Two-sided Dirac bounds for a quark with scalar confinement

In the continuum in three dimensions (ħ = c = 1, unit mass), the radial Dirac equations are G′ + κG/r = (1 + S + E − V)F and F′ − κF/r = (1 + S − E + V)G, with V = −0.8/√(r² + 1) and S = 0.05r^(3/2). Bound the lowest level above −1 for κ = −3, κ = 2 and κ = −4. Errors are relative to E.

Bounds are rounded outwards (lower ones down, upper ones up). Errors come from the printed numbers.

Eliminating F shows that Q = ∫[(G′ + κG/r)²/(1 + S + E − V) + (1 + S − E + V)G²] dr vanishes on an eigenfunction. Its denominator is positive for E > −1, as V ≤ S. Completing the square with any guess y(r) for −F/G gives Q ≥ ∫(1 + y²)(L − E)G² dr, where L = V + ((1 + S)(1 − y²) + y′ − 2κy/r)/(1 + y²). So E ≥ inf L. Since Q falls as E rises, any G with Q < 0 at a trial energy puts a level below it (Talman's minimax). Averages are taken in G². From a simple start, and with coefficients from convex optimization, each step adds the term that does best and can be rounded and proved in interval arithmetic, with near ties going to the shorter formula. A few of the others, picked by rank, are compared with it, using unrounded and uncertified optima. The tables give L at a few radii, the lower bound's error, and the time to round and prove it. Errors are measured from the middle of a validated node count's interval.

Take κ = −3.
1. With y = 0.33, L = V + (0.8911(1 + S) + 1.98/r)/1.1089 ≥ 1.352, tightest at r ≈ 3.2.
2. Adding e^(−0.2r) removes 96% of the error. That gain would be 99.7% as large with r/(100 + r²) and 57% with r e^(−0.2r). With y = 0.616 − 0.565e^(−0.2r), y′ + 6y/r = 3.696/r + 0.113(r − 30)e^(−0.2r)/r and L ≥ 1.4062, tightest at r ≈ 3.8.
3. Adding r/√(25 + r²) removes 80% of the error. That gain would be 88% as large with r e^(−r) and 36% with r/(1 + r). With y = 1.1 − 1.052e^(−0.2r) − 0.4197r/√(25 + r²), y′ + 6y/r = 6.6/r + 0.2104(r − 30)e^(−0.2r)/r − 0.4197(175 + 6r²)/(25 + r²)^(3/2) and L ≥ 1.40794, tightest at r ≈ 2.5 and 4.5.
4. Adding r/√(1 + r²) removes 83% of the error. That gain would be 96% as large with 1/(1 + r) and 81% with 1/(0.5 + r). With y = 1.12 − 1.118e^(−0.2r) − 0.4873r/√(25 + r²) + 0.05328r/√(1 + r²), y′ + 6y/r = 6.72/r + 0.2236(r − 30)e^(−0.2r)/r − 0.4873(175 + 6r²)/(25 + r²)^(3/2) + 0.05328(7 + 6r²)/(1 + r²)^(3/2) and L ≥ 1.408304, tightest at r ≈ 1.5, 2.9 and 4.8.
A node count gives 1.4083764 < E < 1.4083765.
step | L(1) | L(2.4) | L(3.4) | L(4.5) | L(6) | error | time
1 | 2.064 | 1.389 | 1.355 | 1.410 | 1.560 | 4.0% | 10 ms
2 | 1.4257 | 1.4082 | 1.4066 | 1.4083 | 1.4283 | 0.15% | 90 ms
3 | 1.4410 | 1.40795 | 1.40806 | 1.40797 | 1.40995 | 0.031% | 0.2 s
4 | 1.40976 | 1.408351 | 1.408336 | 1.408320 | 1.409260 | 0.0051% | 0.4 s
G = r³ e^(−r) has ⟨V + S⟩ ≈ 0.09845 and ⟨1²/(2.431 + S − V)⟩ ≈ 0.33149, whose sum is below 0.431, so E ≤ 1.431 (1.6%). G = r³ e^(−1.79√(r² + 25)) has ⟨V + S⟩ ≈ 0.0778504 and ⟨(1.79r/√(25 + r²))²/(2.40881 + S − V)⟩ ≈ 0.3309499, whose sum is below 0.40881, so E ≤ 1.40881 (0.031%). The Schrödinger equation gives about 1.556, rest mass included, which these bounds exclude even without the node count.

Take κ = 2.
1. With y = −1.59/r + 0.3, y′ − 4y/r = 7.95/r² − 1.2/r and L ≥ 1.337, tightest at r ≈ 0 and 3.1.
2. Adding e^(−0.2r) removes 99% of the error. That gain would be 99% as large with r/(100 + r²). With y = −1.49/r + 0.704 − 0.8397e^(−0.2r), y′ − 4y/r = 7.45/r² − 2.816/r + 0.16794(20 + r)e^(−0.2r)/r and L ≥ 1.41404, tightest at r ≈ 1.9 and 3.9.
3. Adding 1/(10 + r) removes 76% of the error. That gain would be 94% as large with r/√(25 + r²). With y = −1.512/r + 1 − 0.478e^(−0.2r) − 6.3306/(10 + r), y′ − 4y/r = 7.56/r² − 4/r + 0.0956(20 + r)e^(−0.2r)/r + 31.653(8 + r)/(r(10 + r)²) and L ≥ 1.41459, tightest at r ≈ 2.4 and 4.2.
A node count gives 1.414762 < E < 1.414763.
step | L(1) | L(2.1) | L(3.1) | L(4.3) | L(6) | error | time
1 | 1.706 | 1.428 | 1.338 | 1.401 | 1.620 | 5.5% | 60 ms
2 | 1.41836 | 1.41415 | 1.41440 | 1.41425 | 1.4248 | 0.051% | 0.1 s
3 | 1.41473 | 1.41466 | 1.41467 | 1.41461 | 1.41737 | 0.012% | 0.2 s
G = r³ e^(−r) has ⟨V + S⟩ ≈ 0.09845 and ⟨(5/r − 1)²/(2.435 + S − V)⟩ ≈ 0.33563, whose sum is below 0.435, so E ≤ 1.435 (1.4%). G = r³ e^(−1.83√(r² + 25)) has ⟨V + S⟩ ≈ 0.0685404 and ⟨(5/r − 1.83r/√(25 + r²))²/(2.41527 + S − V)⟩ ≈ 0.3467294, whose sum is below 0.41527, so E ≤ 1.41527 (0.036%).

Take κ = −4.
1. With y = 0.34, L = V + (0.8844(1 + S) + 2.72/r)/1.1156 ≥ 1.524, tightest at r ≈ 3.8.
2. Adding r e^(−0.05r) removes 99% of the error. That gain would be 94% as large with r/(400 + r²). With y = 0.069 + 0.08249r e^(−0.05r), y′ + 8y/r = 0.552/r + 0.0041245(180 − r)e^(−0.05r) and L ≥ 1.57371, tightest at r ≈ 2.9 and 5.2.
3. Adding r e^(−2r) removes 62% of the error. That gain would be 82% as large with r/(4 + r²). With y = 0.0698 + 0.08218r e^(−0.05r) − 0.09r e^(−2r), y′ + 8y/r = 0.5584/r + 0.004109(180 − r)e^(−0.05r) + 0.09(2r − 9)e^(−2r) and L ≥ 1.57393, tightest at r ≈ 2.5 and 4.6.
A node count gives 1.574064 < E < 1.574065.
step | L(2) | L(3) | L(4) | L(5.1) | L(7) | error | time
1 | 1.766 | 1.558 | 1.525 | 1.573 | 1.762 | 3.2% | 10 ms
2 | 1.57736 | 1.57372 | 1.57392 | 1.57373 | 1.57581 | 0.023% | 0.1 s
3 | 1.57405 | 1.57397 | 1.57397 | 1.57400 | 1.57706 | 0.0085% | 0.2 s
G = r⁴ e^(−1.1r) has ⟨V + S⟩ ≈ 0.22170 and ⟨1.1²/(2.597 + S − V)⟩ ≈ 0.37469, whose sum is below 0.597, so E ≤ 1.597 (1.5%). G = r⁴ e^(−2.92√(r² + 100)) has ⟨V + S⟩ ≈ 0.2026986 and ⟨(2.92r/√(100 + r²))²/(2.57429 + S − V)⟩ ≈ 0.3715866, whose sum is below 0.57429, so E ≤ 1.57429 (0.014%).

Without the node counts, the best bounds above put E(2) − E(−3) between 0.0057 and 0.0070, which fixes the sign of this spin–orbit splitting, and E(−4) − E(2) between 0.1586 and 0.1597.